Freezing one spin at a time: a lower bound for an acyclic C₇H₉ anion in the Hubbard model

The neutral parent is C₇H₉, with the SMILES [CH2]C(=C)C=CC=C. Its seven carbons, numbered in that order, have one π orbital each, and the six bonds are 1–2–3, 4–5–6–7 and 2–4. The Hamiltonian is H = −t Σ hᵢⱼ + U Σ nᵢ↑nᵢ↓, where hᵢⱼ = Σσ (c†ᵢσ cⱼσ + h.c.) hops along a bond. Here t = 1 and U = 2, so energies are in units of t.

We bound E₀, the lowest energy of this finite lattice model with eight π electrons, from below using only 7×7 matrices.

Bounds are rounded outwards (lower ones down, upper ones up), unless marked “about”. Gaps and percentages come from the printed numbers.

The Hückel levels are ±1.932, ±1.414, ±0.518 and 0, so eight free electrons close a shell below a gap of 0.518. Minimizing the one-body part and the interaction separately gives about −5.73. From above, the best determinant found, with Sᶻ = 1, gives −3.153 and a Lanczos vector of spin 0 over 1225 determinants gives E₀ ≤ −3.575, a correlation energy of 0.422.

Every multiplet has a state with four electrons of each spin. Write H = H↑ + H↓, where H↑ has the up spins' one-body terms and half of the interaction. The down electrons don't move in H↑ (a Falicov–Kimball model), so its minimum is found by freezing them on four atoms, raising those by 1, and filling the lowest four levels. H↓ has the same minimum. There are 35 patterns, in 25 symmetry classes, and all were bounded in interval arithmetic in <0.01 s. These are the lowest eight and the highest two. A bond is cut if just one of its ends holds a frozen electron.

frozen on | equivalent patterns | bonds cut | moving electrons there | energy ≥
{2, 5, 6, 7} | 1 | 4 | 1.55 | −2.1093
{2, 4, 5, 6} | 1 | 3 | 1.59 | −2.0767
{2, 4, 5, 7} | 1 | 4 | 1.61 | −2.0693
{2, 4, 6, 7} | 1 | 4 | 1.70 | −2.0185
{1, 2, 4, 6} | 2 | 4 | 1.59 | −1.9857
{1, 2, 5, 7} | 2 | 5 | 1.67 | −1.9413
{4, 5, 6, 7} | 1 | 1 | 1.87 | −1.9177
{1, 4, 5, 6} | 2 | 3 | 1.67 | −1.9169
{1, 2, 3, 7} | 1 | 2 | not unique | −1.5146
{1, 3, 6, 7} | 1 | 3 | not unique | −1.5017

With {2, 5, 6, 7} frozen, the filled levels are −1.448, −0.661 and 0 (twice), and the next is 1.245. Before rounding, the filled levels add up to the table's first energy, so E₀ ≥ 2×(−2.1093) = −4.2186. That closes 70% of the distance from −5.73 to the upper bound and leaves 153% of the correlation energy.

Nothing yet makes the frozen and the moving electrons share one density, as the two spins do at Sᶻ = 0 in any multiplet. Adding Σ wᵢ(nᵢ↑ − nᵢ↓) to H↑ and subtracting it from H↓ leaves H unchanged, and keeps the halves mirror images. A moving electron now pays wᵢ and a frozen one −wᵢ. The table gives mean densities per spin and atom for the pattern above, each rounded on its own, and tuned values of w, with w₁ = 0.

equivalent atoms | frozen | moving | trial state | w
1, 3 | 0 | 0.86 | 0.68 | 0
2 | 1 | 0.35 | 0.57 | −0.19
4 | 0 | 0.73 | 0.51 | −0.14
5 | 1 | 0.32 | 0.53 | −0.14
6 | 1 | 0.52 | 0.51 | −0.16
7 | 1 | 0.36 | 0.52 | −0.11

lowest patterns now | bonds cut | filled levels' sum ≥ | Σw over the pattern | energy ≥
{1, 2, 5, 7} | 5 | −2.3156 | −0.44 | −1.8756
{1, 4, 6, 7} | 4 | −2.2846 | −0.41 | −1.8746
{1, 2, 4, 6} | 4 | −2.3634 | −0.49 | −1.8734
{1, 4, 5, 7} | 4 | −2.2633 | −0.39 | −1.8733
{1, 4, 5, 6} | 3 | −2.3130 | −0.44 | −1.8730
{1, 2, 3, 5} | 3 | −2.1943 | −0.33 | −1.8643

So E₀ ≥ 2×(−1.8756) = −3.7512, and the gap shrinks by 73%, to 42% of the correlation energy. For other U and electron numbers N the same steps give:

U | N | a lowest pattern at w = 0 | bonds cut | E₀ ≥ | with tuned w | E₀ ≤ (determinant)
−4 | 8 | {1, 3, 4, 6} | 6 | −20.067 | −19.861 | −18.808
0.5 | 8 | {2, 5, 6, 7} | 4 | −6.762 | −6.597 | −6.543
4 | 8 | {2, 5, 6, 7} | 4 | −1.358 | −0.828 | 0.378
8 | 8 | {2, 5, 6, 7} | 4 | 3.557 | 4.016 | 5.504
16 | 8 | {2, 4, 5, 6} | 3 | 12.138 | 12.447 | 13.892
2 | 6 | {1, 3, 4} | 4 | −6.219 | −5.752 | −5.153
2 | 10 | {1, 2, 4, 5, 6} | 2 | −0.216 | 0.235 | 0.587